Two equal rooms joined by two doors

The hard box 0 < x < 24, 0 < y < 12 has a thin hard wall at x = 12, open for 0 < y < 5 and 8 < y < 10. Bound the lowest levels of the continuum −∇².

Bounds, including those on the lowest level's shift, are rounded outwards (lower ones down, upper ones up). Gaps and the shift come from the printed numbers.

Without the wall, the first levels are 5π²/576 = 0.08567 and π²/72 = 0.1370778. With the doors shut, the first is π²/72 = 0.1370778. At energy E, the mode sin qy with q = mπ/12 has κ = √(q² − E), and with unit value at the wall and zero at both ends, its slope drops there by D = 2κ coth 12κ.

Weinstein's method lowers the levels by relaxing ψ = 0 on the wall to the single condition ∫gψ dy = 0. Take g = 12 on (5, 5.25), 4 on (5.25, 7.75), 7 on (7.75, 8), 6 on (10, 10.25) and 1 on (10.25, 12), so that G = ∫g sin qy dy = [12 cos(5q) − 8 cos(21q/4) + 3 cos(31q/4) − 7 cos(8q) + 6 cos(10q) − 5 cos(41q/4) − cos(12q)]/q. At E = 0.127:

m | κ | D | G | G²/D ≤
1 | 0.24179i | −1.975 | 15.304 | −118.5
2 | 0.3836 | 0.7674 | −4.529 | 26.8
3 | 0.6999 | 1.400 | −7.796 | 43.5
4 | 0.9847 | 1.969 | 0.345 | 0.1
5 | 1.2596 | 2.519 | 6.939 | 19.2
6 | 1.530 | 3.060 | −2.258 | 1.7
7 | 1.7976 | 3.595 | 0.418 | 0.1
8 | 2.064 | 4.128 | −2.277 | 1.3
9 | 2.329 | 4.658 | −2.396 | 1.3
10 | 2.5936 | 5.187 | 5.300 | 5.5

The later terms add at most 12.0, for a total of at most −7. A negative total means that the constraint removes the one level below E, so λ₁ ≥ 0.127. From above, let ψ solve −∇²ψ = Eψ in each room. Across the doors it is piecewise linear, with 0 at the ends and 6 at 2.5, 5 at 4.5, 2 at 8.5, 2 at 9 and 2 at 9.5. Its transform is F = [29/10 sin(5q/2) + 19/2 sin(9q/2) − 10 sin(5q) − 4 sin(8q) + 4 sin(17q/2) + 4 sin(19q/2) − 4 sin(10q)]/q². At E = 0.129:

m | κ | D | F | F²D ≤
1 | 0.2458883i | −2.5443 | 14.9895 | −571.6
2 | 0.38099 | 0.7621 | 13.567 | 140.3
3 | 0.6985 | 1.397 | 11.901 | 197.9
4 | 0.9837 | 1.967 | 0.556 | 0.7
5 | 1.259 | 2.518 | −5.618 | 79.5
6 | 1.529 | 3.058 | 0.131 | 0.1
7 | 1.797 | 3.594 | −0.475 | 0.9
8 | 2.0634 | 4.127 | 1.402 | 8.2
9 | 2.3287 | 4.657 | 0.603 | 1.7
10 | 2.593 | 5.186 | −2.913 | 44.1

The later terms add at most 71.3, for a total of at most −26.9. This has the sign of ∫|∇ψ|² − Eψ², so λ₁ ≤ 0.129. With several functions of each kind the sums become matrices, whose negative eigenvalues count the levels. The first row below starts afresh, with a constant g on each piece of wall and a single hat function in each door, and later rows subdivide these, most finely near the wall's tips. Levels that the first row already fixes to within 0.05% are left out.

functions g, ψ | λ₁ | λ₃ | λ₄ | λ₁'s gap/shift | time
2, 2 | 0.1261 to 0.1309 | 0.278 to 0.303 | 0.324 to 0.337 | 52% | 0.1 s
10, 8 | 0.12764 to 0.12836 | 0.2895 to 0.2928 | 0.3328 to 0.3341 | 7.9% | 0.2 s
19, 16 | 0.12783 to 0.12800 | 0.2902 to 0.2909 | 0.3332 to 0.3336 | 1.9% | 0.3 s
38, 34 | 0.127895 to 0.127912 | 0.2904 to 0.2906 | 0.3334 to 0.3335 | 0.19% | 0.6 s

The shift of λ₁ from the shut room is 0.009165 to 0.009183, and the table divides by the first. This shift is also the splitting from the lowest odd state, since that ignores the doors.